A ground-state bootstrap for a spin-½ chain with YXY, YY and Z terms

Each site n ∈ ℤ has a spin ½, with Pauli matrices Xₙ, Yₙ, Zₙ, and

H = Σₙ [−YₙXₙ₊₁Yₙ₊₂ + 2 YₙYₙ₊₁ − 0.5 Zₙ].

Without a trial state, bound ⟨Zₙ⟩ and the energy per site, e, in every translation-invariant ground state.

Bounds are rounded outwards (lower ones down, upper ones up). Widths and percentages come from the printed bounds.

A ground state is stationary and no local operator A can lower its energy, so ⟨[H, A]⟩ = 0 and ⟨A†[H, A]⟩ ≥ 0. Here

[H, Xₙ] = 2i(−0.5Yₙ − 2Yₙ₋₁Zₙ − 2ZₙYₙ₊₁ + Yₙ₋₂Xₙ₋₁Zₙ + ZₙXₙ₊₁Yₙ₊₂),
[H, Yₙ] = 2i(0.5Xₙ − Yₙ₋₁ZₙYₙ₊₁),
[H, Zₙ] = 2i(2Yₙ₋₁Xₙ + 2XₙYₙ₊₁ − Yₙ₋₂Xₙ₋₁Xₙ + Yₙ₋₁YₙYₙ₊₁ − XₙXₙ₊₁Yₙ₊₂).

A semidefinite program over locally translation-invariant density matrices on four spins gives only ⟨Zₙ⟩ ≥ −1. Each line adds one equation, or the real part of one inequality, rescaled and with its strings translated to the origin. It was picked for its gain and brevity, from up to 12 violated ones tried at that step. Its value at the previous optimum and the program's new bound follow.
- A = Z₂ − 2iY₁X₂ + 2Y₁Y₂: ⟨12Z₁ + X₁X₂ − 21Y₁Y₂ − 4Z₁Z₂ − 8Y₁Y₃ + 15Y₁X₂Y₃ + 4Y₁Z₂Y₃ + 4Y₁X₃Y₄ − 2Y₁Z₂X₃Y₄⟩ ≥ 12 (was −16.00), and now ⟨Zₙ⟩ ≥ −0.415.
- A = Y₁Y₂Y₃: ⟨2Z₁ − X₁Y₂Y₃ − Y₁X₂Y₃ − Y₁Y₂X₃ + 2Y₁Z₂Y₄ + 2Y₁Z₃Y₄⟩ = 0 (was −3.18), and now ⟨Zₙ⟩ ≥ −0.269.
- A = X₁ + iY₁ + iZ₁Y₂: ⟨7Z₁ − X₁X₂ − 17Y₁Y₂ − 8Y₁Y₃ + 10Y₁X₂Y₃ + 4Y₁Z₂Y₃ + 4Y₁X₂Y₄ − 2Y₁X₂Z₃Y₄⟩ ≥ 10 (was 7.54), and now ⟨Zₙ⟩ ≥ −0.239.
- A = Y₁: ⟨X₁ − 2Y₁Z₂Y₃⟩ = 0 (was −1.05), and now ⟨Zₙ⟩ ≥ −0.204.

Starting afresh from ⟨Zₙ⟩ ≤ 1:
- A = X₁Y₂: ⟨4Z₁ − X₁X₂ + Y₁Y₂ + 4Y₁Z₂Y₃ − 2Y₁X₂Z₃Y₄⟩ = 0 (was 4.00), and now ⟨Zₙ⟩ ≤ 0.745.
- A = Y₁: ⟨X₁ − 2Y₁Z₂Y₃⟩ = 0 (was 1.16), and now ⟨Zₙ⟩ ≤ 0.607.
- A = Z₁Y₂: ⟨4X₁ + 2Y₁Y₂ + Z₁X₂ + 4Y₁X₂Y₃ − 2Y₁X₂X₃Y₄⟩ = 0 (was −2.16), and now ⟨Zₙ⟩ ≤ 0.538.
- A = Y₁Y₂Y₃: ⟨2Z₁ − X₁Y₂Y₃ − Y₁X₂Y₃ − Y₁Y₂X₃ + 2Y₁Z₂Y₄ + 2Y₁Z₃Y₄⟩ = 0 (was −0.53), and now ⟨Zₙ⟩ ≤ 0.534.

Starting afresh from e ≤ 2.170:
- A = Z₂ − iY₁X₂: ⟨Z₁ − 8Y₁Y₂ − 4Y₁Y₃ + 4Y₁X₂Y₃ + 2Y₁X₃Y₄⟩ ≥ 4 (was −12.60), and now e ≤ 0.129.
- A = X₁Z₂ − Z₁X₂: ⟨Z₁ − 8Y₁Y₂ + 8Y₁Y₃ + 6Y₁X₂Y₃ − 2Y₁X₂Y₄ − 2Y₁X₃Y₄⟩ ≥ 0 (was −8.50), and now e ≤ −0.395.
- A = Z₁ − 2iX₁Y₂ + Y₁Y₂: ⟨14Z₁ + X₁X₂ − 41Y₁Y₂ − 4Z₁Z₂ − 16Y₁Y₃ + 18Y₁X₂Y₃ + 4Y₁Z₂Y₃ + 8Y₁X₂Y₄ − 2Y₁X₂Z₃Y₄⟩ ≥ 20 (was 8.31), and now e ≤ −0.532.

The state may be averaged over complex conjugation and over the Pauli strings that commute with H, which settles many equations. With the remaining ones that fit the window (for single strings A within it), and the inequalities of all A on k adjacent spins, the bounds are as follows. Widths are those of e, relative to the estimate |e| ≈ 2.15229 from the trial state below.

spins | k | equations | ⟨Zₙ⟩ | e | width / |e| | time
3 | 1 | 1 | −0.770 to 1 | −2.177 to −0.101 | 96% | 0.05 s
4 | 2 | 6 | −0.043 to 0.477 | −2.159 to −0.836 | 61% | 0.09 s
5 | 3 | 32 | 0.098 to 0.255 | −2.15336 to −1.788 | 17% | 1 s
6 | 3 | 144 | 0.099 to 0.214 | −2.1532 to −1.872 | 13% | 33 s

A matrix-product state of bond dimension 16 has ⟨Zₙ⟩ = 0.1016 and proves e ≤ −2.15229. On five spins:

conditions | ⟨Zₙ⟩
equations only | −0.338 to 0.443
equations, k = 1 | −0.100 to 0.443
equations, k = 2 | 0.079 to 0.403
equations, k = 3 | 0.098 to 0.255
e ≤ −2.15229 only | 0.071 to 0.126
equations, k = 3, e ≤ −2.15229 | 0.0986 to 0.1018

The interval from commutators, of width 0.157, is 2.9 times wider than the one from the trial energy, of width 0.055. On five spins positivity alone gives e ≥ −2.15402, and commutators raise that to −2.15336, closing about 38% of its gap to −2.15229. Without a trial state, the best bounds are 0.099 ≤ ⟨Zₙ⟩ ≤ 0.214 and −2.1532 ≤ e ≤ −1.872. They come from the first table's row for six spins. The programs' certificates are not printed.